Ground-state bootstrap of a double well coupled to three harmonic modes

On the whole of ℝ⁴, with ħ = 1, H = ½(p_x² + p_y² + p_z² + p_w²) + V and
  V = 0.5(x² − 2)² + (y − x)² + z² + 0.5x²z² + 0.5w² + 0.25x²w².
Bound the ground energy E₀ on both sides.

Bounds, including derived ones, are rounded outwards (lower ones down, upper ones up). Widths, growth factors and percentages come from the printed numbers.

Expanded, V = 0.5x⁴ + 0.5x²z² + 0.25x²w² − x² − 2xy + y² + z² + 0.5w² + 2. The ground state is invariant under w → −w, z → −z and (x, y) → (−x, −y). The partial derivatives of V are
  V_x = 2x³ + xz² + 0.5xw² − 2x − 2y
  V_y = −2x + 2y
  V_z = x²z + 2z
  V_w = 0.5x²w + w
Stationarity, ⟨[H, O]⟩ = 0, gives
  O = xp_x: ⟨p_x²⟩ = 2⟨x⁴⟩ + ⟨x²z²⟩ + 0.5⟨x²w²⟩ − 2⟨x²⟩ − 2⟨xy⟩
  O = yp_y: ⟨p_y²⟩ = −2⟨xy⟩ + 2⟨y²⟩
  O = zp_z: ⟨p_z²⟩ = ⟨x²z²⟩ + 2⟨z²⟩
  O = wp_w: ⟨p_w²⟩ = 0.5⟨x²w²⟩ + ⟨w²⟩
  O = xp_y − yp_x: −2⟨x³y⟩ − ⟨xyz²⟩ − 0.5⟨xyw²⟩ − 2⟨x²⟩ + 4⟨xy⟩ + 2⟨y²⟩ = 0
So E₀ = ⟨ε⟩, with ε = 1.5x⁴ + 1.5x²z² + 0.75x²w² − 2x² − 4xy + 2y² + 2z² + w² + 2.

Every state has ⟨O†O⟩ ≥ 0, and the ground state also has ⟨O†[H, O]⟩ ≥ 0, as O cannot lower its energy. For O = ∂_x + W, with a polynomial W, these are ⟨P⟩ ≥ 0 and ⟨N⟩ ≥ 0, where
  P = xV_x + W² − W_x, N = ½V_xx − 2WV_x + 0.5|∇W|², and likewise in the other variables.

From below:
  O = ∂_x + 1.1x − 0.9y: P₁ = 2x⁴ + x²z² + 0.5x²w² − 0.79x² − 3.98xy + 0.81y² − 1.1
  O = ∂_y − 0.9x + y: P₂ = 0.81x² − 3.8xy + 3y² − 1
  O = ∂_z + 1.4z: P₃ = x²z² + 3.96z² − 1.4
  O = ∂_w + w: P₄ = 0.5x²w² + 2w² − 1
  ε − 0.5P₁ − 0.5P₂ − 0.5P₃ − 0.5P₄ = 0.5x⁴ + 0.5x²z² + 0.25x²w² − 2.01x² − 0.11xy + 0.095y² + 0.02z² + 4.25
This equals 2.1 + 0.02z² + 0.5x²z² + 0.25x²w² + Σ vᵀGv, where the positive pivots of G's Gaussian elimination show that it is a sum of squares:
  v = (x², 1), G = [0.5, −1.022; −1.022, 2.15], pivots ≈ 0.50, 0.061
  v = (y, x), G = [0.095, −0.055; −0.055, 0.034], pivots ≈ 0.095, 0.0022
Hence E₀ ≥ 2.1.

Give weight 1 to x, z and w and weight 2 to y and each momentum. Both conditions, for all O up to a total weight, and stationarity, for products of two such O, form a semidefinite program in the moments. Its least and greatest ⟨H⟩ bound E₀, and its duals are checked exactly. The width between the bounds is relative to the zero-point energy, E₀ − min V ≈ 3.59.

constraints | free moments | lower | upper | width | seconds
⟨V⟩ with position moments only | 11 | 0 | none | — | 0.1
weight 2, without ⟨O†[H, O]⟩ ≥ 0 | 11 | 2.24 | none | — | 0.2
weight 2 (15 operators) | 11 | 2.24 | 4.00 | 0.49 | 0.3
weight 3 (40 operators) | 39 | 3.47 | 3.88 | 0.11 | 0.5
weight 4 (100 operators) | 90 | 3.5862 | 3.643 | 0.016 | 3
weight 5 (216 operators) | 220 | 3.59027 | 3.5953 | 0.0014 | 54

Trial states give E₀ ≤ 3.78 (Hartree product) and E₀ ≤ 3.59054 (26 oscillator states a variable). The bootstrap's upper bound passes the first at weight 4.

With constraints left out at weight 4, each bound's distance from the opposite end of the best interval, [3.59027, 3.59054], grows by the factor in brackets:

restriction | lower | upper
no product of two momenta | 3.573 (×4.0) | 3.70 (×2.1)
⟨O†O⟩ only to weight 3 | 3.567 (×5.4) | 3.691 (×1.9)
no O of weight 4 acts on x | 3.47 (×28) | 3.82 (×4.4)
no O of weight 4 acts on y | 3.572 (×4.3) | 3.665 (×1.4)
no O of weight 4 acts on z | 3.5819 (×2.0) | 3.660 (×1.3)

The same constraints bound other means. The further columns are uncertified.

mean of | certified at weight 4 | a loose optimum at weight 2, without ⟨O†[H, O]⟩ ≥ 0 | Hartree product state
x² | [1.08, 1.27] | 2.02 | 1.37
y² | [1.18, 1.43] | 2.05 | 1.51
z² | [0.2821, 0.2909] | 0.35 | 0.27
w² | [0.397, 0.411] | 0.50 | 0.39
xy | [0.89, 1.11] | 1.78 | 1.16
z²w² | [0.1134, 0.1209] | not fixed | 0.10
y²w² | [0.457, 0.543] | not fixed | 0.58
x⁴ | [2.17, 2.64] | 4.07 | 2.83
p_x² | [0.87, 1.08] | 0.54 | 1.24

The variance of x is at least 1.08, so the dipole sum rule makes its polarizability at least 4 × 1.08² ≥ 4.665. A Gaussian with variances 0.19, 0.35, 0.27 and 0.38, centred at (1.1, 1.1, 0, 0), gives E₀ ≤ 3.805, above the best upper bound by 6.0% of the zero-point energy. The harmonic approximation min V + ½Σω, with min V ≈ 0 and ω ≈ 1.24, 1.41, 2, 3.24, gives 3.945, which is provably too high.